A bulk donor with Rashba coupling

In effective atomic units, H = ½p² + (σ_xp_y − σ_yp_x) − 1/r, with Pauli matrices σ. Enclose E, the lowest level with J_z = L_z + σ_z/2 = 5/2 and even parity in z, in the 3D continuum.

Bounds are rounded outwards (lower ones down, upper ones up), and each ε up to which W ≥ 0 is proved is rounded down. Gaps and percentages come from the printed numbers.

Without the attraction, H₀ has the lowest band ½p² − √(p_y² + p_x²). Its minimum is at |p| = 1, where the energy is E₀ = −1²/2 = −0.5.

Absorbing the coupling into a matrix gauge field costs at most (1 + 1)/2, so the diamagnetic inequality gives E ≥ −0.5 − 1 = −1.5. Giving 0.125p² to the attraction puts its lowest level in this sector, n = 3, at −(1/18)/0.25. Then the band of H₀ − 0.125p² starts at −1²/1.5 = −2/3. Together, E ≥ −0.8889. From above, the trial function r² e^(−λr) with nℓ, m, spin = 3d, 2, ↑ has ⟨H⟩ = 0.5λ² − (1/3)λ, and λ = 0.33 gives E ≤ −0.0555.

To prove E ≥ ε, show that H − ε has no negative eigenvalue. For a share t of the kinetic energy, write H − ε = [t(p² + λ²)/2 − 1/r] + W. The bracket is diagonal in the Sturmians, which are Coulomb functions with the common exponent λ and ⟨1/r⟩ = 1. Its entries are tλn − 1, with n = radial nodes + ℓ + 1, so only the first few are negative. If W ≥ 0, then W ≥ WP(PWP)⁻¹PW for any projector P (Aronszajn), and with P on a few Sturmians that leaves a finite matrix. For one function φ, with w = ⟨s, Wφ⟩ on each Sturmian s, the determinant changes sign, so that one negative eigenvalue is lifted, if ⟨φ, Wφ⟩ + Σw²/(tλn − 1) < 0. Sturmians left out of a table have w = 0.

Take t = 0.221, λ = 1.3 and ε = −0.829. Then the band of H₀ − 0.1105p² starts at −1²/1.558 = −500/779. That is at least ε + tλ²/2 = −0.642255, so W ≥ 0. For the single Sturmian φ with nℓ, m, spin = 3d, 2, ↑,
  Wφ = [3.0381/r − 0.016 + (σ_xp_y − σ_yp_x)]φ.
The table has each operator's element between s and φ at λ = 1. By scaling, w is their sum with the weights −0.016/1.3 ≈ −0.012308 and 1, plus 3.0381 for s = φ.
s (nℓ, m, spin) | overlap | σ_xp_y − σ_yp_x | w | tλn − 1 | w²/(tλn − 1)
3d, 2, ↑ | 3 | 0 | 3.001 | −0.1381 | −65.21
4d, 2, ↑ | −√6/2 | 0 | 0.01507 | 0.1492 | 0.0015
4f, 3, ↓ | 0 | −3 | −3.000 | 0.1492 | 60.32
The last column and ⟨φ, Wφ⟩ = 3.001 add up to −1.9 < 0. That lifts the bracket's only negative entry, so E ≥ −0.829.

A mixture φ = Σ c·s does better, at t = 0.17, λ = 1.5 and ε = −0.801. Then the band of H₀ − 0.085p² starts at −1²/1.66 = −50/83. That covers ε + tλ²/2 = −0.60975. With ⟨X⟩ for ⟨s, Xφ⟩ at λ = 1.5,
  w = ⟨s, Wφ⟩ = 1.245·n·c − 0.324⟨1⟩ + ⟨σ_xp_y − σ_yp_x⟩.
s (nℓ, m, spin) | c | ⟨1⟩ | ⟨σ_xp_y − σ_yp_x⟩ | w | tλn − 1 | w²/(tλn − 1)
3d, 2, ↑ | 20 | 40.816 | −42.000 | 19.476 | −0.235 | −1614.1
4d, 2, ↑ | −1 | −18.9966 | 0 | 1.1749 | 0.02 | 69.020
4f, 3, ↓ | 14 | 37.3333 | −60.0000 | −2.3760 | 0.02 | 282.27
5d, 2, ↑ | 0 | 1.2472 | 9.1652 | 8.7611 | 0.275 | 279.12
5f, 3, ↓ | 0 | −13.199 | 3.4641 | 7.7406 | 0.275 | 217.88
5g, 2, ↑ | 0 | 0 | −10.583 | −10.583 | 0.275 | 407.27
Here Σ cw = 355.1 and the last column sums to −358.5. Their total is negative, so E ≥ −0.801.

Now P takes all Sturmians with n ≤ N. The upper bound is Rayleigh–Ritz's in the same shells, with its own λ, and both are checked in interval arithmetic.
N | functions | λ | t | lower | upper | gap/binding | seconds, given λ
3 | 1 | 1.3 | 0.221 | −0.829 | −0.05 | 3.2 | 0.008
4 | 3 | 1.3 | 0.2 | −0.795 | −0.670 | 0.52 | 0.008
5 | 6 | 1.2 | 0.2 | −0.770 | −0.701 | 0.29 | 0.008
7 | 15 | 1.2 | 0.184 | −0.7464 | −0.7353 | 0.046 | 0.01
9 | 28 | 1.2 | 0.18 | −0.74228 | −0.74066 | 0.0067 | 0.009
12 | 55 | 1.2 | 0.18 | −0.741591 | −0.741528 | 2.6e-4 | 0.01
16 | 105 | 1.2 | 0.18 | −0.74156251 | −0.74156173 | 3.2e-6 | 0.02
22 | 210 | 1.2 | 0.18 | −0.74156217443 | −0.74156217364 | 3.3e-9 | 0.04
The binding energy obeys 0.24156217364 ≤ E₀ − E ≤ 0.24156217443, and relative gaps use its lower end. The earlier lower bounds fall short of the best upper one by 314% (diamagnetic inequality), 61% (shared kinetic energy), 36% (one-function projection) and 25% (mixture).

Perturbation theory from −1/18 adds −3 (ℓ = 3) at second order. Its total, −3.06, is below the best lower bound by 960% of the binding energy.

Keeping only the lowest angular momenta, at N = 12 and the same λ, with t searched afresh:
max ℓ | its weight in ψ at N = 22 (uncertified) | lower | upper
2 | 0.4330 | −0.831 | −0.05
3 | 0.4319 | −0.785 | −0.700
4 | 0.0709 | −0.764 | −0.717
5 | 0.0459 | −0.7498 | −0.7356
6 | 0.0105 | −0.7449 | −0.7385

At N = 12 and λ = 1.2, a small t leaves more Sturmians with tλn < 1, and a large t makes W ≥ 0 fail sooner:
t | 1/(tλ) | W ≥ 0 is proved up to ε = | lower
0.02 | 41.7 | −0.5247 | none found
0.04 | 20.8 | −0.5497 | none found
0.1 | 8.33 | −0.6276 | −0.74183
0.18 | 4.63 | −0.7394 | −0.741591
0.35 | 2.38 | −1.0213 | −1.022

The best Ritz function's moments (uncertified), with the first trial's in brackets, are ⟨1/r⟩ ≈ 0.323 (0.110), ⟨r⟩ ≈ 3.50 (10.6), ⟨σ_xp_y − σ_yp_x⟩ ≈ −1.16 (0) and ⟨σ_z⟩ ≈ 0.0321 (1.00).

Other levels, bounded the same way:
sector | level | lower | upper | level − E ≥ | ≤
J_z = 1/2, even in z | 1 | −1.22329 | −1.22324 | −0.48173 | −0.48167
J_z = 3/2, even in z | 1 | −0.85307 | −0.85306 | −0.11151 | −0.11149
J_z = 1/2, odd in z | 1 | −0.69461 | −0.69458 | 0.04695 | 0.04699

Varying a factor on the coupling:
factor | E₀ | binding at least | at most
0.3 | −0.045 | 0.11353 | 0.11354
0.7 | −0.245 | 0.19082 | 0.19083
1 | −0.5 | 0.24156 | 0.24157
1.4 | −0.98 | 0.30193 | 0.30196